Sums of squares for a spin-½ chain with XXZ, ZXX and Z terms

Each site n ∈ ℤ has a spin ½, with Pauli matrices Xₙ, Yₙ, Zₙ, and

H = Σₙ [XₙXₙ₊₁Zₙ₊₂ + ZₙXₙ₊₁Xₙ₊₂ + 2 Zₙ].

Bound the ground-state energy per site, e, by writing H as a constant plus squares.

Bounds are rounded outwards (lower ones down, upper ones up). Gaps come from the printed numbers.

Term by term, e ≥ −4. Anticommuting terms do better, with a term shared among its translates where that helps: (0.5X₁X₂Z₃ + 0.5X₂X₃Z₄ + 2Z₂)² = 4.5 and ((1/3)Z₁X₂X₃ + (1/3)Z₂X₃X₄ + (1/3)Z₃X₄X₅)² = 1/3, so e ≥ −√4.5 − √(1/3) ≥ −2.699.

A square A†A has a nonnegative mean, and a Pauli string's lies in [−1, 1]. Write ≃ for equality once summed over translates.
A = 5 + 4Z₂ + 2X₁X₂Z₃ + 2X₂X₃Z₄ has A†A = 49 + 40Z₂ + 20X₁X₂Z₃ + 20X₂X₃Z₄ ≃ 49 + 40Z₁ + 40X₁X₂Z₃.
B = 5 + 4Z₃ + 2Z₁X₂X₃ + 2Z₂X₃X₄ has B†B = 49 + 40Z₃ + 20Z₁X₂X₃ + 20Z₂X₃X₄ ≃ 49 + 40Z₁ + 40Z₁X₂X₃.
The summand of H is then ≃ 0.025 A†A + 0.025 B†B − 2.45, so e ≥ −2.45.

Matrix-product states of bond dimension χ give e ≤ −2.380 (χ = 2), −2.40209 (χ = 4) and −2.40223 (χ = 8 to 32). From its unrounded means, the best has ⟨A†A⟩ = 0.955 and ⟨B†B⟩ = 0.955. With their weights these contribute 0.0239 + 0.0239 = 0.0478, which up to rounding is its excess over −2.45. The best product state found has −2.17732, which puts the correlation energy at about 0.22491. Gaps to −2.40223 below are fractions of that.

A semidefinite program finds the best squares built from all strings, of limited length, in a window of sites, with leftover terms of H bounded by their size:

most factors | most sites spanned | window | strings | e ≥ | gap | time
1 | 1 | 4 | 13 | −4 | 710% | 0.02 s
1 | 1 | 12 | 37 | −4 | 710% | 0.02 s
2 | 2 | 4 | 40 | −2.450 | 21% | 0.02 s
2 | 2 | 10 | 112 | −2.420 | 7.9% | 0.1 s
2 | 3 | 6 | 100 | −2.4095 | 3.2% | 0.1 s
3 | 3 | 4 | 112 | −2.450 | 21% | 0.08 s
3 | 3 | 6 | 208 | −2.40302 | 0.35% | 0.6 s
2 | 3 | 10 | 184 | −2.40731 | 2.3% | 0.5 s
3 | 3 | 8 | 304 | −2.40244 | 0.093% | 3 s
3 | 4 | 6 | 397 | −2.40259 | 0.16% | 3 s

So −2.40244 ≤ e ≤ −2.40223. The lower bound comes from the row (3, 3, 8), by a separate certificate that is not printed.

uncertified mean | best row's optimum | trial state
XₙXₙ₊₁Zₙ₊₂ | −0.338 | −0.338
ZₙXₙ₊₁Xₙ₊₂ | −0.338 | −0.338
Zₙ | −0.863 | −0.863